Four bosons in a triple well, in one dimension

Four bosons (ħ = m = 1) move in the continuum on the whole line, in the potential v(x) = −4 exp(−(x + 3)²) − 4 exp(−x²) − 4.5 exp(−(x − 3)²). They have the softened dipolar repulsion w(r) = 1/(r² + 1)^(3/2). E is the lowest level, and E′ the second level.

Bounds, including those on v, orbital energies and Onsager's cost, are rounded outwards (lower ones down, upper ones up). Gaps and the percentage recovered come from the printed numbers.

Cutting the line at ±7 with Neumann conditions can only lower E, and v ≥ −0.001 outside. With one, two, three or four particles out there, their repulsion dropped and the rest bounded as below, the energy is at least −8.699 − 0.001 = −8.700, −5.998 − 2 × 0.001 = −6.000, −3.199 − 3 × 0.001 = −3.202 or −4 × 0.001 = −0.004. So a lower bound for |x| < 7 holds on the whole line, up to −8.700.

Inside the cuts, orbitals 1 to 7 have energies of at least −3.199, −2.819, −2.759, −1.184, −0.926, −0.543, 0.030. Dropping w gives E ≥ −4 × 3.199 = −12.796.

Onsager: w is positive definite, so the four particles with countercharges 0.8, 0.9 and 1.4 at −3, 0 and 3 have energy ≥ 0, self-terms included. In place of their repulsion, v gains 0.8w(|x + 3|) + 0.9w(|x|) + 1.4w(|x − 3|), at a cost of ½(4 + 0.8² + 0.9² + 1.4²)w(0) + 1.98w(3) + 1.12w(6) ≤ 3.773. The new levels inside the cuts give E ≥ −4 × 2.134 − 3.773 = −12.309, recovering 30% of w's effect (about 1.63).

A preliminary trial state gives E ≤ −11.16. Bazley's inequality w ≥ P[P(w + c)⁻¹P]⁻¹P − c holds for any projection P and shift c > 0. If P keeps the orbital products with energy under the cutoff −11.16 + 6c, all others stay at or above −11.16, and a finite matrix gives the bound. Projected singly, the pairs in the orbitals (1,1,1,1), even or odd under exchange, would trade means for harmonic means:
pair | number | ⟨w⟩ | 1/⟨1/(w + 0.2)⟩ − 0.2
(1,1) even | 6 | 0.691 | 0.579
First order is about −12.796 + 6 × 0.691 ≈ −8.650. The cutoff −9.96 keeps 23 states and gives −11.258. The best trial state's main configurations in the first eight orbitals have these uncertified weights.
orbitals | energy | in that matrix's lowest state | in the best trial state (hard-wall orbitals)
(1,1,2,2) | −2 × 3.199 − 2 × 2.819 = −12.036 | 0.5750 | 0.5669
(1,1,3,3) | −2 × 3.199 − 2 × 2.759 = −11.916 | 0.3639 | 0.3712
(1,1,2,3) | −2 × 3.199 − 2.819 − 2.759 = −11.976 | 0.0263 | 0.0257
(1,1,1,2) | −3 × 3.199 − 2.819 = −12.416 | 0.0185 | 0.0166
(1,1,1,3) | −3 × 3.199 − 2.759 = −12.356 | 0.0153 | 0.0142
(1,2,2,7) | −3.199 − 2 × 2.819 + 0.030 = −8.807 | left out | 0.0006
(1,1,3,4) | −2 × 3.199 − 2.759 − 1.184 = −10.341 | 0.0004 | 0.0004
all others | – | 0.0006 | 0.0044

Rayleigh–Ritz with walls at ±7 gives upper bounds, and gaps are relative to w's effect, 1.63.
c | cutoff | Neumann states | lower | upper | gap | time
0.2 | −9.96 | 23 | −11.26 | −11.15 | 6.7% | 50 ms
0.5 | −8.16 | 79 | −11.208 | −11.155 | 3.3% | 70 ms
1 | −5.16 | 327 | −11.1734 | −11.1639 | 0.58% | 0.13 s
1.5 | −2.16 | 921 | −11.1680 | −11.1649 | 0.19% | 0.52 s
So −11.1680 ≤ E ≤ −11.1649. Removing particles in turn leaves three particles in [−8.69801, −8.69793], costing 2.46689 to 2.47007, then two particles in [−5.99791, −5.99790], costing 2.70002 to 2.70011, then one particle in [−3.19844, −3.19843], costing 2.79946 to 2.79948.

The same method encloses the other states.
state | bound without w (inside the cuts) | main orbitals and weight | lower | upper | minus E
second level | −12.416 | (1,2,2,2), 69% | −10.8126 | −10.8099 | [0.3523, 0.3581]
third level | −12.356 | (1,3,3,3), 54% | −10.6761 | −10.6727 | [0.4888, 0.4953]

Other repulsions give:
w | E | E′ − E
0.1/(r² + 1)^(3/2) | [−12.38441, −12.38411] | [0.18757, 0.18805]
0.25/(r² + 1)^(3/2) | [−11.9048, −11.9020] | [0.0495, 0.0553]
0.5/(r² + 1)^(3/2) | [−11.5880, −11.5842] | [0.2207, 0.2325]
1.5/(r² + 1)^(3/2) | [−10.777, −10.761] | [0.334, 0.364]